The Neumann gap of a polyomino of 13 squares

· · A · · ·
B C D E F ·
G H I J K L
· M · · · ·

With ∂ψ/∂n = 0 on the boundary of these 13 unit squares, the continuum −∇² has λ₁ = 0. Bound λ₂. Where does the comparison with a graph lose?

Bounds are rounded outwards (lower ones down, upper ones up). Widths come from the printed bounds.

Let m be the mean of ψ on a square. Over adjacent pairs, Σ(m − m′)² ≤ ∫|∇ψ|², and the variance within the squares is at most ∫|∇ψ|²/π². Adding the variances between and within them gives 1/λ₂ ≤ 1/a + 1/π², where a is the gap of the squares' graph Laplacian.

Dropping BG, CH, EJ and FK leaves a tree. Join every pair of squares by its path. By Cauchy–Schwarz, 13/a is at most the largest total length of the paths through one link.

link | smaller side | sizes | each side's summed distances to it | total length
DI | ABCDEF | 6, 7 | 7, 11 | 6×7 + 7×7 + 6×11 = 157
IJ | JKL | 3, 10 | 3, 18 | 3×10 + 10×3 + 3×18 = 114
HI | GHM | 3, 10 | 2, 19 | 3×10 + 10×2 + 3×19 = 107
JK | KL | 2, 11 | 1, 28 | 2×11 + 11×1 + 2×28 = 89
CD | BC | 2, 11 | 1, 22 | 2×11 + 11×1 + 2×22 = 77
DE | EF | 2, 11 | 1, 22 | 2×11 + 11×1 + 2×22 = 77
KL | L | 1, 12 | 0, 39 | 12 + 39 = 51
BC | B | 1, 12 | 0, 33 | 12 + 33 = 45
EF | F | 1, 12 | 0, 33 | 12 + 33 = 45
GH | G | 1, 12 | 0, 30 | 12 + 30 = 42
HM | M | 1, 12 | 0, 30 | 12 + 30 = 42
AD | A | 1, 12 | 0, 24 | 12 + 24 = 36

So a ≥ 13/157 and λ₂ ≥ 0.0821. The full Laplacian has the diagonal (1, 2, 3, 4, 3, 2, 2, 4, 3, 3, 3, 1, 1). With 0.274 taken off it, the pivots are 0.726, 1.73, 2.15, 1.88, 2.19, 1.27, 0.939, 1.14, −0.275, 13.1, 2.45, 0.318, 0.00084. Only I's is negative, so a > 0.274 and λ₂ ≥ 0.266. From above, try a bilinear ψ with these corner values:

  ·   ·  −1  −2   ·   ·   ·
−14 −12  −4   1  11  14   ·
−14 −12  −6   3  11  17  21
−14 −12  −8   3  12  18  21
  · −12 −13   ·   ·   ·   ·

Summed from A to M, ∫|∇ψ|² = (60 + 24 + 304 + 310 + 496 + 144 + 24 + 160 + 610 + 436 + 222 + 76 + 76)/6 = 1471/3, ∫ψ² = (102 + 6096 + 2752 + 232 + 1768 + 6390 + 6096 + 3328 + 448 + 2110 + 7680 + 13378 + 4588)/36 = 13742/9 and ∫ψ = 1/2. Without its mean, ψ gives λ₂ ≤ 0.322. On triangles of diameter h, Crouzeix–Raviart elements with Liu's correction, and conforming linear ones, give these lower and upper bounds:

h | edges | lower | upper | width/upper | time
1 | 88 | 0.282 | 0.322 | 12% | 10 ms
1/2 | 332 | 0.293 | 0.309 | 5.2% | 20 ms
1/4 | 1288 | 0.2980 | 0.3037 | 1.9% | 40 ms
1/8 | 5072 | 0.2997 | 0.3019 | 0.73% | 0.2 s (also bounding λ₃ to λ₆)

Test each step on an accurate normalized trial state, of energy 0.3008 (uncertified). Its Σ(m − m′)² is 0.2697, which is 90% of that energy. Its means carry 97.6% of the norm, and their Rayleigh quotient on the graph is 0.276, against a ≈ 0.274. The largest jumps in m are 0.23 at IJ, 0.21 at DE, 0.20 at HI and 0.19 at JK.